Is there a gap in a qutrit chain with the moves 002 ↔ 200 and 121 ↔ 211?

Each site of an infinite chain has the states |0⟩, |1⟩, |2⟩, and H = Σhᵢ, where hᵢ acts on 3 consecutive sites as P₁ + P₂ + P₃, with orthogonal projectors on
P₁: |002⟩ − |200⟩
P₂: |121⟩ + |211⟩
P₃: the span of |012⟩, |221⟩
Bound Δ, the infimum of the positive spectrum over all finite defects and domain walls between zero-energy states.

Lower bounds on the levels εₘ are rounded down.

The moves conserve the counts N(1) and N(2). Up to period 3, the repeating patterns on which no term acts are 0, 1, 2, 01, 02, 001, 011, 021 and 022.

On 4 sites, h₁+h₂ splits the strings on which it acts into connected classes:
0002 0200 (and 5 more with this spectrum): [[1,−1], [−1,1]]/2, eigenvalues 0, 1
0012 (and 9 more with this spectrum): 1
0022 2002 2200 (and 1 more with this spectrum): [[1,−1,0], [−1,2,−1], [0,−1,1]]/2, eigenvalues 0, 1/2, 3/2
0121 0211 (and 1 more with this spectrum): [[3,1], [1,1]]/2, characteristic polynomial 2x² − 4x + 1, eigenvalues (2 − √2)/2, (2 + √2)/2

On 5 sites, h₁+h₂+h₃ has these lowest classes:
00002 00200 20000 (and 6 more with this spectrum): [[1,−1,0], [−1,2,−1], [0,−1,1]]/2, eigenvalues 0, 1/2, 3/2
00012 (and 35 more with this spectrum): 1
00121 00211 20011 (and 1 more with this spectrum): [[3,1,0], [1,2,−1], [0,−1,1]]/2, characteristic polynomial (x − 1)(4x² − 8x + 1), eigenvalues (2 − √3)/2, 1, (2 + √3)/2
00212 20012 (and 8 more with this spectrum): [[1,−1], [−1,3]]/2, characteristic polynomial 2x² − 4x + 1, eigenvalues (2 − √2)/2, (2 + √2)/2
00222 20022 22002 22200 (and 1 more with this spectrum): [[1,−1,0,0], [−1,2,−1,0], [0,−1,2,−1], [0,0,−1,1]]/2, characteristic polynomial x(x − 1)(2x² − 4x + 1), eigenvalues 0, (2 − √2)/2, 1, (2 + √2)/2
01121 01211 02111: [[1,1,0], [1,4,1], [0,1,1]]/2, characteristic polynomial (2x − 1)(2x² − 5x + 1), eigenvalues (5 − √17)/4, 1/2, (5 + √17)/4
12121 12211 21121 21211 22111: [[2,1,1,0,0], [1,3,0,0,0], [1,0,2,1,0], [0,0,1,2,1], [0,0,0,1,3]]/2, characteristic polynomial (x − 2)(4x² − 6x + 1)(4x² − 10x + 5), eigenvalues (3 − √5)/4, (5 − √5)/4, (3 + √5)/4, (5 + √5)/4, …

Lower bounds. Let εₘ be the least nonzero level of m consecutive terms with open ends. Terms more than 2 apart commute, so their products are ≥ 0, and ‖h‖ ≤ 1. Squaring the block and adding its translates, as Knabe did, then gives Δ ≥ (mεₘ − 2²)/(m − 2), which no length below makes positive. A semidefinite program also looks for a γ for which H² − γH splits into positive m-term pieces and positive distant products, so Δ ≥ γ.
m | largest matrix | εₘ ≥ | in the class of | unknowns in the program | γ | seconds
3 | 5 | 0.1339 | 00121 | 28 | fails (≈ −0.46) | 0.05
4 | 9 | 0.1254 | 001121 | 147 | fails (≈ −0.41) | 0.1
5 | 14 | 0.0498 | 0000221 | – | not run | 0.1
6 | 28 | 0.0483 | 01111121 | – | not run | 0.3

Upper bounds. H maps a finite defect in such patterns only to other shapes and positions of it, and any positive level among these is at least Δ (z is the Bloch phase per step, tried at ±1). A search of dozens of defects for low levels gave these examples:
- …222 11 000… and …222 121 000… form a closed class, which stays in place. On it 2H = [[3,1], [1,3]]. Here the lowest level is 1.
- …000 2 000… only hops, in steps of 2. On it 2H = 2 − z − z⁻¹. Its rank is 0 at z = 1 but 1 at z = −1. So a band rises continuously from zero, as about 2.0 times the squared change in wave number.

Hence Δ = 0, and no block of any length could give a positive bound.